Lowest level of a polyomino of 19 squares with repulsive walls

· · · A · · ·
· · B C · · ·
· · D E F G H
· I J K L M ·
N O P Q · · ·
R S · · · · ·

In the union of these 19 unit squares, a particle has the energy ∫|∇ψ|² + ∮αψ², so that ∂ψ/∂n + αψ = 0 on the boundary. Here α = 2 on every wall. Bound the lowest eigenvalue λ, in the continuum. Also bound s = ∫ψ² over the walls with α = 2, for the normalized ground state.

Bounds are rounded outwards (lower ones down, upper ones up). Gaps and the bounds on s come from the printed numbers.

A constant ψ gives λ ≤ (2×26)/19 = 52/19. Along a straight run of squares, the energy per unit probability is at least the lowest level of an interval with the same length and end coefficients.

direction | runs | length | α at the ends | level ≥
along x | A | 1 | 2, 2 | 2.960
along x | BC, RS | 2 | 2, 2 | 1.159
along x | DEFGH, IJKLM | 5 | 2, 2 | 0.276
along x | NOPQ | 4 | 2, 2 | 0.399
along y | ACEKQ | 5 | 2, 2 | 0.276
along y | BDJP | 4 | 2, 2 | 0.399
along y | FL, GM, NR | 2 | 2, 2 | 1.159
along y | H | 1 | 2, 2 | 2.960
along y | IOS | 3 | 2, 2 | 0.631

No square's two runs are cheaper than E's, so slicing gives λ ≥ 0.552.

From above, try a piecewise bilinear ψ with these corner values:

 ·  ·  ·  0  1  ·  ·  ·
 ·  ·  2  5  3  ·  ·  ·
 ·  ·  6 14  9  5  2  1
 ·  2 10 20 18 11  3  0
 1  6 15 18 10  5  2  ·
 2  7  6  7  3  ·  ·  ·
 1  3  1  ·  ·  ·  ·  ·

Summed over A to S, ∫|∇ψ|² = (84 + 460 + 420 + 640 + 420 + 528 + 280 + 28 + 556 + 316 + 336 + 514 + 280 + 156 + 292 + 628 + 718 + 120 + 136)/6 = 1152 and ∫ψ² = (222 + 1864 + 2370 + 5944 + 8580 + 4422 + 1126 + 94 + 2728 + 9076 + 9960 + 4612 + 1126 + 654 + 2722 + 5074 + 3604 + 438 + 718)/36 = 10889/6. The integral of ψ² is 510 where α = 2. So λ ≤ 13032/10889 ≤ 1.197.

Hersch's method gives each shared edge its own number p, and adds p∫ψ² over that edge to the energy on one side and −p∫ψ² on the other, which changes nothing in total. Each square then separates into intervals with these Robin coefficients at their ends (α at walls), and λ is at least the lowest square's level. The table gives each interval's two coefficients and its ground state, with rounded constants and coordinates measured within the square, and adds up the exact levels, each rounded down.

square | x ends: ground state | y ends: ground state | level ≥
A | (2, 2): cos(1.72x − 0.86) | (−1.41, 2): sinh(1.38(1−y) + 0.85) | 2.960 − 1.897 = 1.063
B | (2, −0.22): sin(0.907x + 0.43) | (−0.55, 2): sin(0.484(1−y) + 0.24) | 0.822 + 0.234 = 1.056
C | (0.22, 2): sin(1.21(1−x) + 0.54) | (−0.78, 1.41): sinh(0.624(1−y) + 0.48) | 1.458 − 0.390 = 1.068
D | (2, −0.14): sin(0.975x + 0.45) | (−0.28, 0.55): sin(0.326(1−y) + 0.54) | 0.949 + 0.106 = 1.055
E | (0.14, 0.44): cos(0.731x − 0.19) | (−0.07, 0.78): cos(0.725y + 0.096) | 0.534 + 0.526 = 1.060
F | (−0.44, 0.67): sinh(0.245(1−x) + 0.38) | (−0.02, 2): sin(1.06(1−y) + 0.49) | −0.061 + 1.130 = 1.069
G | (−0.67, 1.41): sinh(0.406(1−x) + 0.30) | (0.05, 2): sin(1.11(1−y) + 0.51) | −0.165 + 1.230 = 1.065
H | (−1.41, 2): sinh(1.38(1−x) + 0.85) | (2, 2): cos(1.72y − 0.86) | −1.897 + 2.960 = 1.063
I | (2, −0.72): sinh(0.335x + 0.17) | (0.01, 2): sin(1.08(1−y) + 0.50) | −0.113 + 1.174 = 1.061
J | (0.72, −0.03): cos(0.735x − 0.78) | (0.27, 0.28): cos(0.725y − 0.36) | 0.539 + 0.525 = 1.064
K | (0.03, 0.48): cos(0.668x − 0.045) | (0.65, 0.07): cos(0.782y − 0.69) | 0.446 + 0.612 = 1.058
L | (−0.48, 0.68): sinh(0.344(1−x) + 0.56) | (2, 0.02): sin(1.09y + 0.50) | −0.119 + 1.188 = 1.069
M | (−0.68, 2): sinh(0.167(1−x) + 0.084) | (2, −0.05): sin(1.04y + 0.48) | −0.028 + 1.086 = 1.058
N | (2, −0.92): sinh(0.751x + 0.39) | (0.36, 2): sin(1.28(1−y) + 0.57) | −0.565 + 1.631 = 1.066
O | (0.92, −0.25): sin(0.598x + 0.58) | (0.95, −0.01): cos(0.837y − 0.85) | 0.358 + 0.700 = 1.058
P | (0.25, 0.09): cos(0.570x − 0.41) | (2, −0.27): sin(0.860y + 0.41) | 0.324 + 0.740 = 1.064
Q | (−0.09, 2): sin(1.01(1−x) + 0.47) | (2, −0.65): sin(0.186y + 0.093) | 1.026 + 0.034 = 1.060
R | (2, −0.42): sin(0.692x + 0.33) | (2, −0.36): sin(0.766y + 0.37) | 0.479 + 0.586 = 1.065
S | (0.42, 2): sin(1.30(1−x) + 0.58) | (2, −0.95): sinh(0.798y + 0.42) | 1.701 − 0.637 = 1.064

Hence λ ≥ 1.055, set by D. Subdividing tightens this. Each row below uses the optimal p on its grid for the lower bound, and Rayleigh–Ritz with piecewise biquadratic functions for the upper one. Graded parts grow as 1:3:5:… from both ends.

parts per side | numbers p | functions | lower | upper | gap/upper | time
1 | 25 | 103 | 1.062 | 1.091 | 2.7% | 6 ms
2 equal | 126 | 357 | 1.0791 | 1.0886 | 0.87% | 10 ms
4 graded | 556 | 1321 | 1.0850 | 1.0880 | 0.28% | 30 ms
8 graded | 2328 | 5073 | 1.08713 | 1.08793 | 0.074% | 0.1 s
16 graded | 9520 | 19873 | 1.08771 | 1.08792 | 0.019% | 0.9 s

If α = 2 is changed to β, the old ground state shows that the new level is at most 1.08792 + (β − 2)s.

β | lower | upper | hence
1 | 0.77164 | 0.77179 | s ≤ 0.317
1.8 | 1.0396 | 1.0400 | s ≤ 0.242
2.2 | 1.1303 | 1.1308 | s ≥ 0.211
3 | 1.2640 | 1.2647 | s ≥ 0.176

The best biquadratic trial state has s = 0.226, with 17.3% along the left of BD, 14.9% along the bottom of PQ, 13.6% along the bottom of LM, 13.5% along the top of FGH and 40.7% along the other 14.